Dicke model of 50 + 4 qubits

Qubits with Pauli matrices X, Y, Z form groups of N = 50 and 4, and Σₛ sums over group s. They couple to an untruncated mode through q = a + a† and yₛ = ΣₛXᵢ/√Nₛ. In units of a's quantum,
H = a†a + 0.25Σ₁Zᵢ + 2Σ₂Zᵢ + 0.25qy₁ + 0.25qy₂.
Enclose the ground energy E over all spin sectors, and ⟨q²⟩.

Bounds and percentage ranges are rounded outwards (lower ends down, upper ends up), and product states' energies are rounded up. Gaps and percentage errors come from the printed numbers.

With |A|² = A†A, a†a = |a − a†|²/4 + q²/4 − 1/2, so the commuting coordinates x = (q, y₁, y₂) have the potential xᵀKx/4, with K = [1, 0.5, 0.5; 0.5, 0, 0; 0.5, 0, 0]. The qubits' splittings are Δ = 0.5, 4. If each group were an oscillator (Holstein–Primakoff), the squared frequencies would be the eigenvalues of diag(1, 0.5, 4)(K + diag(0, 0.5, 4)), so z³ − 17.25z² + 19.125z − 1.75 = 0 and z ≈ 0.101, 1.08, 16.1. The unrounded roots estimate E as (Σ√z − 5.5)/2 − 20.5 ≈ −20.566946. A product state with ⟨X⟩ = 0, 0, and each mode in its best Gaussian state, gives E ≤ −20.50000. Ritz's method on 2480 permutation-symmetric states about it gives E ≤ −20.56653, a gain of C ≈ 0.0665.

From below, subtract |A|²/4 for one operator A on each mode and each qubit, as if the ground state were a Gaussian in x.
For a: A = (a − a†) + 0.944q + 0.367y₁ + 0.102y₂. Its commutator leaves (0.944 − 1)/2 = −0.028.
For a qubit of group 1: A = −icY + 0.711(X − y₁/√50) + (0.258q + 0.607y₁ − 0.006y₂)/√50. Its own X has the weight 0.711 + (0.607 − 0.711)/50 = 0.70892, so c = 0.5/0.70892 ≈ 0.7052982 makes the commutator supply 0.25Z. In the sum over the group, Σ(X − y/√N)² = N − y² and its cross terms cancel, so the group costs 50(c² + 0.711²)/4 ≤ 12.53709.
For a qubit of group 2: A = −icY + 2.003(X − y₂/√4) + (0.203q − 0.017y₁ + 2y₂)/√4. Its own X has the weight 2.003 + (2 − 2.003)/4 = 2.00225, so c = 4/2.00225 ≈ 1.997753, and the cost is 4(c² + 2.003²)/4 ≤ 8.00303.
Let W's rows be the linear forms in x that end each A. What is left of K is
K + diag(0, 0.711², 2.003²) − WᵀW = [0.001091, 0.000397, −0.00074; 0.000397, 0.002094, 0.000208; −0.00074, 0.000208, 0.001569].
That is positive semidefinite, with the nonzero pivots 0.0011, 0.0019, 9.5e-4, so E ≥ −0.028 − 12.53709 − 8.00303 = −20.56812.

With more digits, and with parts of W left out:
restriction | lower bound | gap/C | time
no x in the mode's A (adiabatic) | −21.001 | 6.5 | 10 ms
W diagonal | −21.190 | 9.4 | 10 ms
no q in the qubits' A | −20.642 | 1.1 | 20 ms
no y in the mode's A | −20.668 | 1.5 | 20 ms
no restriction | −20.56664 | 0.0017 | 20 ms
The oscillator estimate is too low by 0.46% to 0.63% of C.

Re-optimized squares give H + 0.01q² ≥ −20.55402 and H − 0.01q² ≥ −20.57976. Subtracting E ≤ −20.56653 and dividing shows 1.251 ≤ ⟨q²⟩ ≤ 1.323 in the ground state, where a's vacuum has 1.

With one thing changed, and C taken afresh in each row:
change | product state's ⟨X⟩ | its energy | oscillator estimate | E | gap/C
mode–qubit couplings × 0.25 | 0, 0 | −20.5000000 | −20.5034202 | [−20.5034202, −20.5034195] | 2.0e-4
× 0.5 | 0, 0 | −20.5000000 | −20.5141310 | [−20.5141232, −20.5141201] | 2.2e-4
× 0.75 | 0, 0 | −20.500000 | −20.533797 | [−20.533741, −20.533723] | 5.3e-4
× 1.5 | 0.636, 0.342 | −20.938 | unstable | [−21.120, −21.038] | 0.82
× 2 | 0.912, 0.7 | −26.241 | unstable | [−26.370, −26.283] | 2.1
each N × 4 | 0, 0 | −82.000000 | −82.066946 | [−82.066870, −82.066840] | 4.5e-4
each N × 20 | 0, 0 | −410.0000000 | −410.0669463 | [−410.0669320, −410.0669250] | 1.0e-4